The shared triton in CNHNC⁻

In CNHNC⁻, let x be the part of the nuclei's displacement that changes sign when the triton moves from one N to the other, and y the accompanying part that does not, in mass-weighted units of 0.509 and 0.667 √u Å. In cm⁻¹, on the whole plane,

H = −65.1 ∂²/∂x² − 37.9 ∂²/∂y² + V(x) + 1570(y − x²)², V = −63.9x² + 379.8x⁴.

The surface was fitted to MP2/def2-TZVPPD energies near the valley, for |x| ≤ 1.25 (rms error 20 cm⁻¹); the rounded numbers define H. With other modes frozen and an approximate barrier, its splittings can be far from the molecule's. Bound the lowest levels that are even and odd in x, E₀ and E₁, and δ = E₁ − E₀. All claims are about this model, not about experiment.

Bounds, including intermediate ones, derived ones and any figure marked "at least", are rounded outwards (lower ones down, upper ones up). Percentages and values of δ come from the printed numbers.

The valley y = x² has minima of −2.7 at x = ±0.290. At each x, the motion in y is an oscillator with ground energy √(37.9·1570) ≥ 243.932. Replacing it by that number lowers H (Brattsev and Epstein's form of the Born–Oppenheimer bound). The remaining −65.1 d²/dx² + V has certified levels above 111.029 and 412.659, so E₀ and E₁ are at least 354.961 and 656.591.

The same oscillator state, f(x)exp(−a(y − x²)²/2) with a = √(1570/37.9), gives Born and Huang's upper bounds. Its dependence on x adds 2·65.1·ax² ≤ 838x² to V, and the levels are at most 488.353 and 1009.689. Holding the Gaussian at y = 0.14 instead turns V into 30.772 − 503.5x² + 1949.8x⁴, and gives 425.276 and 888.616.

For a convergent lower bound, set aside 0.1 of the spring as a fixed oscillator:

1570(y − x²)² = 157(y − 0.14)² + 1413S² − (157/0.9)(x² − 0.14)², S = y − 0.14 − (x² − 0.14)/0.9.

V plus the negative term is about −3289.108 + 1627.79x² + 205.356(x² − 4)². So H is two oscillators, with quanta 651.06 and 154.28, plus squares. Bazley and Fox's S² ≥ SPS, with P the projector on products of N states in x, of one parity, and L in y, and the like for the other square, leaves a finite matrix. The upper ends are Ritz values in (N + 1) × (L + 1) states. Past 8 × 6, each row is the tightest on E₀ of three sizes tried.

N × L | E₀ | E₁ | δ | time
3 × 2 | [311, 457] | [656, 839] | [199, 528] | 20 ms
4 × 3 | [330, 448] | [702, 805] | [254, 475] | 20 ms
6 × 4 | [374, 422] | [735, 794] | [313, 420] | 30 ms
8 × 6 | [398, 413] | [765, 783] | [352, 385] | 40 ms
8 × 11 | [407.41, 408.29] | [777.57, 777.97] | [369.2, 370.6] | 60 ms
8 × 19 | [408.0190, 408.0242] | [777.8464, 777.8517] | [369.822, 369.833] | 200 ms
11 × 25 | [408.02252, 408.02263] | [777.850570, 777.850660] | [369.82794, 369.82814] | 500 ms

This passes the adiabatic lower bound at 6 × 4. Relative to the zero-point energy 411, that bound is off by 13%, Born and Huang's by 20% and the fixed Gaussian's by 4.2%. For this model of CNHNC⁻ with a triton, the best bounds above give 369.82794 ≤ δ ≤ 369.82814. Differences of one-sided bounds are not bounds: the valley alone gives δ ≈ 301.63 (too low), Born and Huang's state gives δ ≈ 521.336 (too high) and the fixed Gaussian gives δ ≈ 463.34 (too high). E₀ lies above the saddle's energy plus the zero-point energy in y, by at least 160.

Gaps and ratios use the printed bounds unless stated. Intermediate decimals and uncertified values are each rounded from full precision.